The one-dimensional exponential model of He–H–H

Four electrons on a continuous line repel by w(r) = exp(−r/3), in atomic units. Fixed nuclei of charges 2, 1 and 1 at x = −2.75, 0.25 and 2.75 attract each with v(x) = −2 exp(−|x + 2.75|/3) − exp(−|x − 0.25|/3) − exp(−|x − 2.75|/3). E is the lowest singlet, and E′ the lowest triplet. Nuclear repulsion is not included.

Bounds, including those on v and orbital energies, are rounded outwards (lower ones down, upper ones up). Gaps come from the printed numbers.

Cutting the line at ±16 with Neumann conditions can only lower E, and v ≥ −0.031 outside. With one, two, three or four electrons out there, their repulsion dropped and the rest bounded as below, the energy is at least −4.534 − 0.031 = −4.565, −3.568 − 2 × 0.031 = −3.630, −2.076 − 3 × 0.031 = −2.169 or −4 × 0.031 = −0.124. So a lower bound for |x| < 16 holds on the whole line, up to −4.565.

At the nuclei, v(−2.75) = −2 − exp(−1) − exp(−11/6) = −2.528, v(0.25) = −2 exp(−1) − 1 − exp(−5/6) = −2.170 and v(2.75) = −2 exp(−11/6) − exp(−5/6) − 1 = −1.754. Inside the cuts, orbitals 1 to 6 have energies of at least −2.076, −1.774, −1.420, −1.118, −0.819, −0.580. Dropping w gives E ≥ −2 × 2.076 − 2 × 1.774 = −7.700.

A preliminary trial state gives E ≤ −5.04. Bazley's inequality w ≥ P[P(w + c)⁻¹P]⁻¹P − c holds for any projection P and shift c > 0. If P keeps the orbital products with energy under the cutoff −5.04 + 6c, all others stay at or above −5.04, and a finite matrix gives the bound. Projected singly, the pairs in the orbitals (1,1,2,2), even or odd under exchange, would trade means for harmonic means:
pair | number | ⟨w⟩ | 1/⟨1/(w + 0.02)⟩ − 0.02
(1,1) even | 1 | 0.671 | 0.596
(1,2) odd | 3 | 0.512 − 0.110 ≈ 0.402 | 0.345
(1,2) even | 1 | 0.512 + 0.110 ≈ 0.622 | 0.509
(2,2) even | 1 | 0.554 | 0.411
First order is about −7.700 + 0.671 + 3 × 0.402 + 0.622 + 0.554 ≈ −4.647. The cutoff −4.92 keeps 161 singlets and gives −5.056. The best trial state's main configurations in the first eight orbitals have these uncertified weights.
orbitals | energy | in that matrix's lowest state | in the best trial state
(1,1,2,2) | −2 × 2.076 − 2 × 1.774 = −7.700 | 0.4318 | 0.4302
(1,1,2,3) | −2 × 2.076 − 1.774 − 1.420 = −7.346 | 0.2132 | 0.2126
(1,1,2,4) | −2 × 2.076 − 1.774 − 1.118 = −7.044 | 0.1579 | 0.1588
(1,2,2,3) | −2.076 − 2 × 1.774 − 1.420 = −7.044 | 0.1040 | 0.1022
(1,2,3,4) | −2.076 − 1.774 − 1.420 − 1.118 = −6.388 | 0.0170 | 0.0170
(1,1,2,6) | −2 × 2.076 − 1.774 − 0.580 = −6.506 | 0.0143 | 0.0145
(1,2,3,3) | −2.076 − 1.774 − 2 × 1.420 = −6.690 | 0.0131 | 0.0132
all others | – | 0.0487 | 0.0515

Rayleigh–Ritz with walls at ±16 gives upper bounds, and gaps are relative to w's effect, 2.65.
c | cutoff | Neumann states | lower | upper | gap | time
0.02 | −4.92 | 161 | −5.0552 | −5.0474 | 0.29% | 0.096 s
0.15 | −4.14 | 442 | −5.0519 | −5.0482 | 0.14% | 0.20 s
0.3 | −3.24 | 1212 | −5.0506 | −5.0485 | 0.079% | 0.87 s
So −5.0506 ≤ E ≤ −5.0485. Removing electrons in turn (the least spin is lowest, by Lieb–Mattis) leaves [He–H–H]⁺ in [−4.5329, −4.5317], costing 0.5156 to 0.5189, then [He–H–H]²⁺ in [−3.56706, −3.56703], costing 0.96464 to 0.96587, then [He–H–H]³⁺ in [−2.07547, −2.07546], costing 1.49156 to 1.49160.

The same method encloses the other state.
state | bound without w (inside the cuts) | main orbitals and weight | lower | upper | minus E
lowest triplet | −7.346 | (1,1,2,3), 52% | −4.9077 | −4.9050 | [0.1408, 0.1456]

Moving the three nuclei gives:
spacings | nuclear repulsion | that plus E | E′ − E
2, 1.5 | w(1.5) + 2w(2) + 2w(3.5) = 2.2562 | [−3.4859, −3.4824] | [0.2253, 0.2326]
2.5, 2 | w(2) + 2w(2.5) + 2w(4.5) = 1.8289 | [−3.5481, −3.5449] | [0.1904, 0.1970]
3, 2.5 | w(2.5) + 2w(3) + 2w(5.5) = 1.49012 | [−3.5605, −3.5583] | [0.1408, 0.1456]
3.5, 3 | w(3) + 2w(3.5) + 2w(6.5) = 1.2198 | [−3.5550, −3.5514] | [0.0908, 0.0980]
4.5, 4 | w(4) + 2w(4.5) + 2w(8.5) = 0.8275 | [−3.5327, −3.5290] | [0.0260, 0.0349]
So along this path the total has a local minimum between (2.5, 2) and (3.5, 3).